Bottom of the lowest band, from local energies, in a body-centred orthorhombic lattice with space group I2₁2₁2₁

A particle in the infinite continuum has H = −∇² + V, where

V = −1.5 C₁ + 3 C₂ + 2 C₃
C₁ = sin x cos y
C₂ = cos x sin z
C₃ = cos 2x sin y cos z

The coordinates are the phases bᵢ·r of the conventional cell's reciprocal basis, so ∇² = ∂x² + 1.5∂y² + 2∂z², with energies in units of ħ²b₁²/2m. Reciprocal vectors G = (h, j, l) have integer entries with h + j + l even, and |G|² = h² + 1.5j² + 2l². Bound the least energy E₀, which is measured from V's mean.

Bounds are rounded outwards (lower ones down, upper ones up). Percentages come from the printed numbers.

Term by term V ≥ −(1.5×1 + 3×1 + 2×1) = −6.5, and subdividing the cell proves V ≥ v = −3.61. To improve on E₀ ≥ −3.61, write H = (∇ + ∇S)†·(∇ + ∇S) + ε, with S real and periodic. Here ε = V + ∇²S − |∇S|² is the local energy of exp(−S). The first term is nonnegative and annihilates exp(−S), so min ε ≤ E₀ ≤ max ε (Barta).

Build S from C₁, C₂ and C₃. Each symmetrized wave C below has −∇²C = tC, so its coefficient in ∇Cᵢ·∇Cⱼ is that in CᵢCⱼ times (tᵢ + tⱼ − t)/2.

wave | t | size at most
C₁ | 2.5 | 1
C₂ | 3 | 1
C₃ | 7.5 | 1
C₄ = cos 2x | 4 | 1
C₅ = cos 2y | 6 | 1
C₆ = sin 2x cos y sin z | 7.5 | 1
C₇ = cos 2z | 8 | 1
C₈ = sin x sin 2y cos z | 9 | 1
C₉ = cos 2x cos 2y | 10 | 1
C₁₀ = cos x sin y sin 2z | 10.5 | 1
C₁₁ = cos 2x cos 2z | 12 | 1
C₁₂ = cos 2y cos 2z | 14 | 1
C₁₃ = cos 4x | 16 | 1
C₁₄ = sin 3x sin 2y cos z | 17 | 1
C₁₅ = cos 3x sin y sin 2z | 18.5 | 1
C₁₆ = cos 4x cos 2y | 22 | 1
C₁₇ = cos 4x cos 2z | 24 | 1
C₁₈ = cos 4x cos 2y cos 2z | 30 | 1

C₁² = 1/4 − (1/4) C₄ + (1/4) C₅ − (1/4) C₉, so |∇C₁|² = 5/8 − (1/8) C₄ − (1/8) C₅ + (5/8) C₉
C₁C₂ = (1/2) C₆, so ∇C₁·∇C₂ = −(1/2) C₆
C₁C₃ = −(1/4) C₈ + (1/4) C₁₄, so ∇C₁·∇C₃ = −(1/8) C₈ − (7/8) C₁₄
C₂² = 1/4 + (1/4) C₄ − (1/4) C₇ − (1/4) C₁₁, so |∇C₂|² = 3/4 + (1/4) C₄ + (1/4) C₇ + (3/4) C₁₁
C₂C₃ = (1/4) C₁₀ + (1/4) C₁₅, so ∇C₂·∇C₃ = −C₁₅
C₃² = 1/8 − (1/8) C₅ + (1/8) C₇ − (1/8) C₁₂ + (1/8) C₁₃ − (1/8) C₁₆ + (1/8) C₁₇ − (1/8) C₁₈, so |∇C₃|² = 15/16 − (9/16) C₅ + (7/16) C₇ − (1/16) C₁₂ − (1/16) C₁₃ + (7/16) C₁₆ − (9/16) C₁₇ + (15/16) C₁₈

For S = s₁C₁ + s₂C₂ + s₃C₃, ε has mean −0.625 s₁² − 0.75 s₂² − 0.9375 s₃², and its terms include C₁ times −1.5 − 2.5 s₁, C₂ times 3 − 3 s₂ and C₃ times 2 − 7.5 s₃.

The coefficients −0.6, 1 and 4/15 would make ∇²S cancel V. Tuned for a term-by-term estimate, S = −0.6 C₁ + 0.47 C₂ + 0.26 C₃ gives
ε = −0.45405 + 1.59 C₂ + 0.05 C₃ − 0.010225 C₄ + 0.083025 C₅ − 0.282 C₆ − 0.0848 C₇ − 0.039 C₈ − 0.225 C₉ − 0.165675 C₁₁ + 0.004225 C₁₂ + 0.004225 C₁₃ − 0.273 C₁₄ + 0.2444 C₁₅ − 0.029575 C₁₆ + 0.038025 C₁₇ − 0.063375 C₁₈.
The waves add up to at most 3.1866 in size, so E₀ ≥ −3.641, which is no better than v.

Tuned for the true minimum, S = −0.34 C₁ + 0.65 C₂ + 0.21 C₃ gives
ε = −0.43046875 − 0.65 C₁ + 1.05 C₂ + 0.425 C₃ − 0.091175 C₄ + 0.03925625 C₅ − 0.221 C₆ − 0.12491875 C₇ − 0.01785 C₈ − 0.07225 C₉ − 0.316875 C₁₁ + 0.00275625 C₁₂ + 0.00275625 C₁₃ − 0.12495 C₁₄ + 0.273 C₁₅ − 0.01929375 C₁₆ + 0.02480625 C₁₇ − 0.04134375 C₁₈.
At (0, π/2, π), ε ≈ −1.270, and subdivision proves −1.370 ≤ ε ≤ 1.24 everywhere.

Since min ε is concave in S, it can be maximized numerically, and then proved by subdivision. The listed waves join S in order of their terms' sizes in the last ε above. The shortfall is measured from the upper end of −0.8870 ≤ E₀ ≤ −0.8869, which Ritz's method and a Schur complement give in 489 fully symmetric functions (the ground state is positive, so it has that symmetry).

waves in S | rounded coefficients of C₁, C₂, C₃ | E₀ ≥ | relative shortfall | time
C₁, C₂ and C₃ | −0.33, 0.65, 0.21 | −1.370 | 54% | 0.2 s
+ C₁₁, C₁₅ | −0.36, 0.78, 0.23 | −1.178 | 33% | 0.5 s
+ C₆, C₇, C₁₄ | −0.35, 0.80, 0.22 | −1.142 | 29% | 1.4 s
+ C₄, C₅, C₉, C₁₇, C₁₈ | −0.45, 0.82, 0.25 | −1.022 | 15% | 4.9 s
+ C₈, C₁₀, C₁₂, C₁₃, C₁₆ | −0.46, 0.82, 0.25 | −1.003 | 13% | 0.6 s
+ 18 more from the previous row's ε | −0.48, 0.87, 0.25 | −0.927 | 4.5% | 1.2 s

Add one wave to C₁, C₂ and C₃ and optimize again, for six of the 15 others. C₄ with a rounded coefficient of −0.020 gives E₀ ≥ −1.294 (removing 16% of the shortfall), C₆ with 0.050 gives −1.350 (4.1%), C₇ with −0.018 gives −1.263 (22%) and C₁₁ with −0.027 gives −1.236 (28%). C₁₄ and C₁₅ each remove little or nothing.

Second-order perturbation theory gives −1.5²×(1/4)/2.5 − 3²×(1/4)/3 − 2²×(1/8)/7.5 ≈ −1.042, which is provably too low, by about 17% of |E₀|.